Stretching zero-point energy of 1-chlorocyclopentene

Consider the 7 bonds to hydrogen of 1-chlorocyclopentene (SMILES ClC1=CCCC1), leaving out all other motion: 1 is C–H (1.091 Å, a = 1.91 Å⁻¹); 2 is C–H (1.107 Å, a = 1.98 Å⁻¹); 3 is C–H (1.103 Å, a = 1.97 Å⁻¹); 4 is C–H (1.102 Å, a = 1.96 Å⁻¹); 5 is C–H (1.100 Å, a = 1.95 Å⁻¹); 6 is C–H (1.102 Å, a = 1.96 Å⁻¹); 7 is C–H (1.106 Å, a = 1.97 Å⁻¹). With Δrᵢ a bond's extension and aᵢ its Morse parameter, let xᵢ = aᵢΔrᵢ ∈ ℝ, pᵢ = −i∂/∂xᵢ and yᵢ = 1 − exp(−xᵢ). Wilson's kinetic matrix and B3LYP/def2-SVP force constants, rounded and without couplings under 0.4%, give symmetric matrices g and f. In cm⁻¹, H = p·gp + y·fy, with

p·gp = 66.1p₁² + 71.1p₂² + 70.4(p₃² + p₇²) + 69.7(p₄² + p₆²) + 68.9p₅² − 3p₂p₃ − 3.2p₄p₅ − 3.1p₆p₇,
y·fy = 39100y₁² + 32200y₂² + 33500y₃² + 34200(y₄² + y₆²) + 35000y₅² + 32900y₇² + 760y₂y₃ + 520y₄y₅ + 690y₆y₇.

Bound its lowest eigenvalue E. All claims are about this model, not about experiment.

Bounds, including any figure marked "at least", are rounded outwards (lower ones down, upper ones up); within lower bounds, ε and d·η/2 are rounded up, and the bonds' energies down. The percentages below come from the printed numbers.

Uncoupled, each bond would be a Morse oscillator with energy √(gᵢᵢfᵢᵢ) − gᵢᵢ/4, in all 1591.1161 + 1495.3079 + 1518.1083 + 1526.5115 + 1535.6755 + 1526.5115 + 1504.2936 = 10697.5244. Since |2gᵢⱼpᵢpⱼ| ≤ ε(gᵢᵢpᵢ² + gⱼⱼpⱼ²) for ε = |gᵢⱼ|/√(gᵢᵢgⱼⱼ), and likewise for f, paying for the cross terms leaves the shares (1, 0.978, 0.978, 0.976, 0.976, 0.977, 0.977) of the gᵢᵢ and (1, 0.988, 0.988, 0.992, 0.992, 0.989, 0.989) of the fᵢᵢ. So E ≥ 1591.11 + 1469.95 + 1492.36 + 1502.17 + 1511.19 + 1500.63 + 1478.79 = 10546.2, and with one quantum in bond 2 the next level is at least 13381.81.

Completing a square with any vector field F(x) gives p·gp ≥ div F − F·g⁻¹F. Take F = N(y − η) for a matrix N with diagonal d, so that div F = Σdᵢ(1 − yᵢ), and put η = f⁻¹d/2. What remains is a quadratic form, and

E ≥ tr N − d·η/2 whenever f − Nᵀg⁻¹N ⪰ 0.

For N = diag(1607.6, 1505.5, 1528.1, 1531.7, 1540.6, 1534.6, 1512.6) that matrix has the pivots 2.00, 308, 4.33, 522, 2.63, 396, 3.17, and E ≥ 10760.7 − 119.25. The choice N = √(gf) makes the matrix vanish. Its trace is half the sum of the harmonic frequencies 3021.4, 3036.9, 3070.7, 3075.4, 3094.0, 3122.2, 3215.3, which before their rounding is at least 10817.9249. It has d = (1607.64, 1512.88, 1535.51, 1543.75, 1552.72, 1543.74, 1521.69) and η = (0.0206, 0.0232, 0.0227, 0.0224, 0.0220, 0.0223, 0.0229), whose unrounded values give d·η/2 ≤ 120.5289.

From above, take the product of exp(−bᵢ(1 − mᵢ)xᵢ + bᵢyᵢ), with b = (24.32, 21.28, 21.81, 22.15, 22.54, 22.15, 21.62) and means ⟨y⟩ = m = (0.0206, 0.0232, 0.0227, 0.0224, 0.022, 0.0223, 0.0229). Its energy is 5288.82 (kinetic) + 5289.17 (variances) + 120.56 (m·fm). Ritz's method multiplies it by polynomials in y. Each distance below is to the best opposite bound, 10697.405135 or 10697.405136, relative to the anharmonic correction 120.5289.

method | bound | distance | time
N diagonal | ≥ 10641.45 | 46% | 20 ms
N on bonds that meet (13 entries) | ≥ 10697.3960 | 0.0076% | 50 ms
N full (49 entries) | ≥ 10697.3960 | 0.0076% | 9 ms
degree 0 (1 function) | ≤ 10698.6 | 0.99% | 40 ms
degree 2 (36 functions) | ≤ 10697.423 | 0.015% | 40 ms
degree 4 (330 functions) | ≤ 10697.405156 | 1.7×10⁻⁵% | 50 ms
degree 6 (1716 functions) | ≤ 10697.405136 | 8.3×10⁻⁷% | 90 ms

Temple's inequality, with the variance 0.001517 at degree 6 and the next level's bound 13381.81, gives E ≥ 10697.405135. That beats the full N. So 10697.405135 ≤ E ≤ 10697.405136 for 1-chlorocyclopentene, and the uncoupled value is too high by at least 0.11.

Forcing some entries of N to zero, and maximizing its trace again, shows what the 5 kinds of pair with the largest |NᵢⱼNⱼᵢ| are worth; the loss is the fall in the lower bound. Couplings are relative to the geometric mean of the diagonal, and the correlation of the y's is the Ritz state's.

pairs | bonds | in g | in f | correlation | loss
(4,5) | C–H, C–H | −0.023 | 0.008 | −0.015 | 24
(6,7) | C–H, C–H | −0.022 | 0.010 | −0.016 | 18
(2,3) | C–H, C–H | −0.021 | 0.012 | −0.016 | 14
(1,2) | C–H, C–H | 0 | 0 | 0.000 | <0.3
(1,3) | C–H, C–H | 0 | 0 | 0.000 | <0.3

For other masses, recalculate the full N, and the Ritz value at degree 6 with b and m adapted to the new g. A deuteron on bond 1 makes g₁₁ = 35.61 and 10277.356 ≤ E ≤ 10277.366. A deuteron on bond 2 makes g₂₂ = 38.34 and 10303.380 ≤ E ≤ 10303.390. A deuteron on bond 3 makes g₃₃ = 37.97 and 10297.397 ≤ E ≤ 10297.407. A deuteron on bond 4 makes g₄₄ = 37.6 and 10295.266 ≤ E ≤ 10295.277. A deuteron on bond 5 makes g₅₅ = 37.12 and 10292.062 ≤ E ≤ 10292.072. A deuteron on bond 6 makes g₆₆ = 37.6 and 10295.246 ≤ E ≤ 10295.257. A deuteron on bond 7 makes g₇₇ = 37.97 and 10301.071 ≤ E ≤ 10301.081. In this model deuterium therefore prefers bond 1 (C–H), by at least 14 cm⁻¹.

Gaps and ratios use the printed bounds unless stated. Intermediate decimals and uncertified values are each rounded from full precision. The final lower bound is from Temple's inequality.